Bottom of the lowest band, from local energies, in an orthorhombic lattice with space group Pmmm

A particle in the infinite continuum has H = −∇² + V, where

V = 2.5 C₁ − 1.5 C₂ − 2 C₃
C₁ = cos x
C₂ = cos x cos y
C₃ = cos x cos z

The coordinates are the phases bᵢ·r of the cell's reciprocal basis, so ∇² = ∂x² + 1.5∂y² + 2∂z², with energies in units of ħ²b₁²/2m. Reciprocal vectors G = (h, j, l) have integer entries, and |G|² = h² + 1.5j² + 2l². Bound the least energy E₀, which is measured from V's mean.

Bounds are rounded outwards (lower ones down, upper ones up). Percentages come from the printed numbers.

Term by term, V ≥ v = −(2.5×1 + 1.5×1 + 2×1) = −6. To improve on E₀ ≥ −6, write H = (∇ + ∇S)†·(∇ + ∇S) + ε, with S real and periodic. Here ε = V + ∇²S − |∇S|² is the local energy of exp(−S). The first term is nonnegative and annihilates exp(−S), so min ε ≤ E₀ ≤ max ε (Barta).

Build S from C₁, C₂ and C₃. Each symmetrized wave C below has −∇²C = tC, so its coefficient in ∇Cᵢ·∇Cⱼ is that in CᵢCⱼ times (tᵢ + tⱼ − t)/2.

wave | t | size at most
C₁ | 1 | 1
C₂ | 2.5 | 1
C₃ | 3 | 1
C₄ = cos y | 1.5 | 1
C₅ = cos z | 2 | 1
C₆ = cos y cos z | 3.5 | 1
C₇ = cos 2x | 4 | 1
C₈ = cos 2x cos y | 5.5 | 1
C₉ = cos 2x cos z | 6 | 1
C₁₀ = cos 2y | 6 | 1
C₁₁ = cos 2x cos y cos z | 7.5 | 1
C₁₂ = cos 2z | 8 | 1
C₁₃ = cos 2x cos 2y | 10 | 1
C₁₄ = cos 2x cos 2z | 12 | 1

C₁² = 1/2 + (1/2) C₇, so |∇C₁|² = 1/2 − (1/2) C₇
C₁C₂ = (1/2) C₄ + (1/2) C₈, so ∇C₁·∇C₂ = (1/2) C₄ − (1/2) C₈
C₁C₃ = (1/2) C₅ + (1/2) C₉, so ∇C₁·∇C₃ = (1/2) C₅ − (1/2) C₉
C₂² = 1/4 + (1/4) C₇ + (1/4) C₁₀ + (1/4) C₁₃, so |∇C₂|² = 5/8 + (1/8) C₇ − (1/8) C₁₀ − (5/8) C₁₃
C₂C₃ = (1/2) C₆ + (1/2) C₁₁, so ∇C₂·∇C₃ = (1/2) C₆ − (1/2) C₁₁
C₃² = 1/4 + (1/4) C₇ + (1/4) C₁₂ + (1/4) C₁₄, so |∇C₃|² = 3/4 + (1/4) C₇ − (1/4) C₁₂ − (3/4) C₁₄

For S = s₁C₁ + s₂C₂ + s₃C₃, ε has mean −0.5 s₁² − 0.625 s₂² − 0.75 s₃², and its terms include C₁ times 2.5 − s₁, C₂ times −1.5 − 2.5 s₂ and C₃ times −2 − 3 s₃.

The coefficients 2.5, −0.6 and −2/3 would make ∇²S cancel V. Tuned for a term-by-term estimate, S = −0.5 C₂ − 0.5 C₃ gives
ε = −0.34375 + 2.5 C₁ − 0.25 C₂ − 0.5 C₃ − 0.25 C₆ − 0.09375 C₇ + 0.03125 C₁₀ + 0.25 C₁₁ + 0.0625 C₁₂ + 0.15625 C₁₃ + 0.1875 C₁₄.
The waves add up to at most 4.282 in size, so E₀ ≥ −4.63.

Tuned for the true minimum, S = 0.48 C₁ − 0.47 C₂ − 0.51 C₃ gives
ε = −0.4483375 + 2.02 C₁ − 0.325 C₂ − 0.47 C₃ + 0.2256 C₄ + 0.2448 C₅ − 0.2397 C₆ + 0.0225625 C₇ − 0.2256 C₈ − 0.2448 C₉ + 0.0276125 C₁₀ + 0.2397 C₁₁ + 0.065025 C₁₂ + 0.1380625 C₁₃ + 0.195075 C₁₄.
Subdivision proves −3.07 ≤ ε ≤ 2.9 everywhere.

Since min ε is concave in S, it can be maximized numerically, and then proved by subdivision. The listed waves join S in order of their terms' sizes in the last ε above. The shortfall is measured from the upper end of −2.3911 ≤ E₀ ≤ −2.3910, which Ritz's method and a Schur complement give in 754 fully symmetric functions (the ground state is positive, so it has that symmetry).

waves in S | rounded coefficients of C₁, C₂, C₃ | E₀ ≥ | relative shortfall | time
C₁, C₂ and C₃ | 0.48, −0.47, −0.51 | −3.060 | 28% | 0.1 s
+ C₅, C₉ | 0.88, −0.47, −0.51 | −2.865 | 20% | 0.2 s
+ C₄, C₆, C₁₁ | 1.3, −0.14, −0.57 | −2.705 | 13% | 0.5 s
+ C₇, C₈, C₁₀, C₁₂, C₁₃, C₁₄ | 1.4, −0.29, −0.32 | −2.501 | 4.6% | 1.9 s
+ 14 more from the previous row's ε | 1.6, −0.30, −0.37 | −2.426 | 1.5% | 1.2 s

Add one wave to C₁, C₂ and C₃ and optimize again, for six of the eleven others. C₄ with a rounded coefficient of 0.38 gives E₀ ≥ −2.898 (removing 24% of the shortfall), C₅ with 0.35 gives −2.893 (25%), C₆ with −0.17 gives −2.894 (25%), C₈ with −0.094 gives −2.945 (17%), C₉ with −0.098 gives −2.928 (20%) and C₁₁ with 0.086 gives −2.868 (29%).

Second-order perturbation theory gives −2.5²×(1/2)/1 − 1.5²×(1/4)/2.5 − 2²×(1/4)/3 ≈ −3.683, which is provably too low, by about 54% of |E₀|.